Lehmann's bounds on two ³B₁g levels of He₄⁶⁺ (R × 3R/2 rectangle, R = 1.25 bohr)

Two electrons move in the continuum around fixed nuclei: He(1), He(2), He(3) and He(4) go round a rectangle, whose side He(1)–He(2) is R and whose side He(2)–He(3) is 3R/2, where R = 1.25. In atomic units Ĥ = h₁ + h₂ + 1/r₁₂, with h = −∇²/2 − 2/r_He(1) − 2/r_He(2) − 2/r_He(3) − 2/r_He(4). Energies omit the nuclear repulsion, 2·4/1.25 + 2·4/1.875 + 2·4/2.253 ≈ 14.217. The point group is D2h, with He(1) at (−0.94, −0.63, 0), He(2) at (−0.94, 0.63, 0), He(3) at (0.94, 0.63, 0) and He(4) at (0.94, −0.63, 0). In the sector ³B₁g (transforming like xy), the levels are E₀ ≤ E₁ ≤ …, with each multiplet counted once. Enclose the lowest few together.

Energy bounds are rounded outwards (lower ones and ρ down, upper ones up), and certified gaps are rounded up. The height above E₀ and its percentage come from the printed bounds.

The states of h below −1.88 are counted by the eigenvalues above 1 of its Birman–Schwinger kernel. Expanding that in 1540 Sturmians, with a bound on the rest, shows that eigenvalue number 21 is at most 0.965, so there are only 20: 5×ag + 4×b₃u + 3×b₂u + 2×b₁g + 3×b₁u + b₂g + b₃g + au. Gaussian orbitals |i⟩ approximate those, and 2×ag + b₂g + b₃g + 2×b₃u + b₂u more allow for correlation. Bounds on their residuals prove h ≥ Σ eᵢ|i⟩⟨i| − 1.88(1 − P), where P projects on all 27. These are the main ones used below, with their radius about the centre of charge and their e:

orbital | √⟨r²⟩ | e
1ag | 1.13 | −6.239
1b₃u | 1.27 | −5.721
1b₂u | 1.32 | −4.925
1b₁g | 1.41 | −4.446
2ag | 1.5 | −3.536
2b₃u | 2.4 | −2.674
2b₂u | 2.2 | −2.519
3b₂u | 2.3 | −2.322
2b₁g | 2.8 | −2.086

Without repulsion a configuration has its bare energy, the sum of its e. A state with an electron outside P is only known to lie above −6.239 − 1.88 = −8.119, a ceiling on every bound from these orbitals. Bazley's projection restores part of the repulsion: by Cauchy–Schwarz, 1/r₁₂ is at least the operator that is (Q r₁₂ Q)⁻¹ on a set Q of configurations and 0 elsewhere, so that replacement lowers every level.

Alone in Q, a configuration is lifted by 1/⟨r₁₂⟩, which is less than its true ⟨1/r₁₂⟩, while the others stay at their bare energies. The lowest few are:

sector | configuration | bare | ⟨r₁₂⟩ | bare + 1/⟨r₁₂⟩ | ⟨1/r₁₂⟩
³B₁g | 1ag 1b₁g | −6.239 − 4.446 = −10.685 | 1.718 | −10.10 | 0.661
³B₁g | 1b₃u 1b₂u | −5.721 − 4.925 = −10.646 | 1.743 | −10.07 | 0.651
³B₁g | 1ag 2b₁g | −6.239 − 2.086 = −8.325 | 2.884 | −7.98 | 0.410
³B₁g | 1b₃u 2b₂u | −5.721 − 2.519 = −8.240 | 2.378 | −7.82 | 0.494
³B₁g | 1b₃u 3b₂u | −5.721 − 2.322 = −8.043 | 2.455 | −7.64 | 0.511
³B₁g | 1b₁g 2ag | −4.446 − 3.536 = −7.982 | 1.918 | −7.46 | 0.637
³B₁g | 1b₂u 2b₃u | −4.925 − 2.674 = −7.599 | 2.544 | −7.21 | 0.478

That projection supplies a ρ ≤ Eₙ. Take the lowest n Ritz functions ψ of K correlated Gaussians, with upper bounds λ and residuals r = (Ĥ − λ)ψ. If their matrix of (Ĥ − x)(Ĥ − ρ) has k negative eigenvalues, then at least k levels lie between x and ρ, so Eₙ₋ₖ > x. That is Lehmann's bound. Even with half its kinetic energy, h is certified to stay above −8.9. So with T the electrons' kinetic energy and any s > 0, Ĥ + c ≥ (T + s)/2 for c = 17.8 + s/2. Dividing the product by Ĥ + c gives a weighted bound, in which (ρ + c)μ takes the place of ‖r‖² when x is near λ, for a certified μ ≥ 2⟨r|(T + s)⁻¹|r⟩. For comparison, "one by one" estimates the gap from applying that to single functions from the top down, each taking as its ρ the better of the result for the level above and Bazley's bound on it.

³B₁g has 7·2 (ag⊗b₁g) + 6·4 (b₃u⊗b₂u) + 3·1 (b₁u⊗au) + 2·2 (b₂g⊗b₃g) = 45 configurations. With Q made from the lowest orbitals:

orbitals | size of Q | E₀ ≥ | E₁ ≥ | E₂ ≥
3 | 1 | −10.685 | −10.073 | −8.325
4 | 2 | −10.150 | −10.010 | −8.325
6 | 3 | −10.141 | −10.008 | −8.325
9 | 5 | −10.141 | −9.998 | −8.325
13 | 11 | −10.131 | −9.990 | −8.325
20 | 26 | −10.127 | −9.981 | ceiling
23 | 31 | −10.126 | −9.975 | ceiling
27 | 45 | −10.122 | −9.963 | ceiling

Take n = 2, ρ = −8.119, s = 5 and c = 20.3. In brackets is each Ritz value's gap to its weighted lower bound, with both rounded outwards:

K | λ₀ | λ₁ | seconds
8 | −10.066 (0.396) | −9.894 (0.452) | 0.4
16 | −10.094 (0.115) | −9.929 (0.115) | 0.8
32 | −10.103 (0.023) | −9.935 (0.030) | 2.1
64 | −10.1047 (0.0035) | −9.9377 (0.0033) | 8.0
128 | −10.10498 (0.00044) | −9.93793 (0.00055) | 25
256 | −10.105008 (0.000053) | −9.937958 (0.000069) | 99

At K = 256, the certified gaps compare with the estimates from the matrix's diagonal alone:

level | ‖r‖²/(ρ − λ) | unweighted gap | μ(ρ + c)/(ρ − λ) | weighted gap | one by one
E₀ | 0.173/1.986008 ≈ 0.087 | 0.087 | 8.52×10⁻⁶·12.181/1.986008 ≈ 5.2×10⁻⁵ | 0.000053 | 0.00053
E₁ | 0.223/1.818958 ≈ 0.12 | 0.13 | 1.00×10⁻⁵·12.181/1.818958 ≈ 6.7×10⁻⁵ | 0.000069 | 6.7×10⁻⁵

level | leading configurations (uncertified) | best enclosure | height above E₀
E₀ | 1ag 1b₁g 58%, 1b₃u 1b₂u 41% | [−10.105061, −10.105008] | —
E₁ | 1b₃u 1b₂u 58%, 1ag 1b₁g 41% | [−9.938027, −9.937958] | [0.166981, 0.167103] (±0.037%)